Weighted cluster bounds for the Kondo lattice model on the anisotropic triangular lattice at n = 3/4

Spin-½ electrons move on an infinite two-dimensional lattice. Each site i also has a localized spin ½, labelled i′. The bond vectors, in the lattice basis, are of two types:
  α (sides): (1,0), (0,1), with t = 1
  β (one diagonal): (1,1), with t = 0.7
Each site has six bonds.

  H = −Σ_bonds t T_ij + Σ_sites J_K S_i·S_i′,

with T_ij = Σ_σ (c†_iσ c_jσ + h.c.), n_i = n_i↑ + n_i↓ and S_i the spin at i. Here J_K = −2. There are n = 3/4 electrons per site, and e is the ground-state energy per site. How well do clusters of 2 to 5 sites, and stars, bound e from below?

Bounds are rounded outwards (lower ones down, upper ones up), and levels are rounded down unless marked “about”. Unless stated otherwise, gaps and percentages come from the printed numbers.

Single bonds. Sharing each site's terms equally among its bonds writes H − μ Σ n_i, with μ = −4.7, as a sum of two-site operators h.
  α, 2 per cell: h = −T_12 − (1/3)(S_1·S_1′ + S_2·S_2′) + (47/60)(n_1 + n_2). With N = 0 to 4 electrons the lowest levels are 0, −0.3, −0.4512, 19/15 and 47/15.
  β, 1 per cell: h = −0.7 T_12 − (1/3)(S_1·S_1′ + S_2·S_2′) + (47/60)(n_1 + n_2). The levels are 0, 0, 0.1427, 47/30 and 47/15.
A cell has ⟨Σ n_i⟩ = 0.75, so e ≥ 2 × (−0.4512) + 0 − 4.7 × 0.75 = −4.4274.

Stars. Give each site its own terms, with μ = −0.6, and half of each of its bonds. Its neighbours then enter through a single orbital 2, with hopping ½√(Σt²).
  Σt² = 4 × 1² + 2 × 0.7², so h = −√1.245 T_12 − 2 S_1·S_1′ + 0.6 n_1, with lowest levels 0, 0.05 − 0.05√499 ≥ −1.0670, −1.8162, 0.65 − 0.05√619 ≥ −0.5940 and 1.2 for N = 0 to 4.
So e ≥ −1.8162 − 0.6 × 0.75 = −2.2662.

Upper bounds come from trial states. Uncorrelated sites, filled at random so as to minimize just the on-site terms, have energy −0.375. A Fermi sea among frozen local spins (hardly any net spin) gives e ≤ −1.9271. Separate strips holding 2/3 of the bonds, in matrix-product states of bond dimension 50, give e ≤ −1.6106. A gap is the distance from a lower bound to −1.9271, relative to the energy −0.375 + 1.9271 = 1.5521 gained over the uncorrelated sites.

Anderson's clusters. Averaging a ground state over the lattice's symmetries keeps its energy and gives equivalent terms equal means. So if a cluster operator h has the same total coefficient, for each type of term, as one cell of H − μ Σ n_i, then e − 0.75μ = ⟨h⟩, which is at least the lowest level λ of h over all sectors of particle number and Sᶻ. Each bound has its own best μ, and a cluster's means refer to a mixture of the lowest states of h with the right density. The table gives the lower bound on e when each total is shared equally, and when the shares are optimized. Sites are named by position, so 10 is the site at (1,0).
row | sites | shape | bonds | largest sector | equal weights | optimized | gap | seconds
(a) | 00 01 11 | triangle | 2α 1β | 56 | −3.5231 | −3.5187 | 103% | <0.1
(b) | 00 01 10 11 | two triangles | 4α 1β | 346 | −2.9747 | −2.8794 | 61% | 0.2
(c) | 00 01 02 11 12 | three triangles | 5α 2β | 2252 | −2.7589 | −2.5804 | 42% | 17
No row reaches the star bound.

Number the sites as listed, from 1. Row (a) has bonds α 12 23, β 13. Its optimized weights, at μ = 1.75, round to
  h = −2(T_12 + T_23)/2 − 0.7 T_13 − 0.81(S_1·S_1′ + S_3·S_3′)/2 − 1.19 S_2·S_2′ − 1.21(n_1 + n_3)/2 − 0.54 n_2.
With 0, 1, 2, … electrons the lowest levels are about 0.00, −2.56, −4.831, −4.831, −4.66, −4.27, −3.50. The proved minimum gives e ≥ −4.8313 + 1.75 × 0.75 = −3.5188. A separate certificate, not shown, has less rounded coefficients, and its own minimum over all particle numbers gives −3.5187.

Row (b) has bonds α 12 13 24 34, β 14. In its certificate, at μ = 0.74, h is the sum over rows of the coefficient times the average of the operators.
operators | equal share | mean at equal shares (uncertified) | optimized coefficient, rounded
S_i·S_i′, total −2:
  S_1·S_1′, S_4·S_4′ | 1/2 | 0.05 | −2
  S_2·S_2′, S_3·S_3′ | 1/2 | 0.14 | 0
n_i, total −0.74:
  n_1, n_4 | 1/2 | 0.67 | −0.74
  n_2, n_3 | 1/2 | 0.83 | 0
The terms that leave no choice add −2(T_12 + T_13 + T_24 + T_34)/4 − 0.7 T_14.
The levels are about 0.00, −1.86, −3.434, −3.434, −3.434, −3.28, −2.80, −2.15, −1.48. The proved minimum gives e ≥ −3.4344 + 0.74 × 0.75 = −2.8794. Equal weights let ⟨n_2⟩ exceed ⟨n_1⟩ by 0.16, and the optimum brings both to about 0.75.

Reweighting (b) gains 0.0953, or 9.1% of its gap at equal weights. By the unrounded bounds of separate runs, reweighting only S_i·S_i′ gives 74% of that gain and only n_i gives 36%.

The gap 0.9523 of (b) splits among the terms of H by the difference of their uncertified means:
term | coefficient per site | mean in the bound | in the best trial state | part of the gap
T_ij on α bonds | −2 | 0.856 | 0.706 | 0.300
T_ij on β bonds | −0.7 | 1.433 | 0.567 | 0.606
S_i·S_i′ | −2 | 0.082 | 0.059 | 0.046

Result: −2.2662 ≤ e ≤ −1.9271, a gap of 22%. The lower bound comes from the stars, as worked above.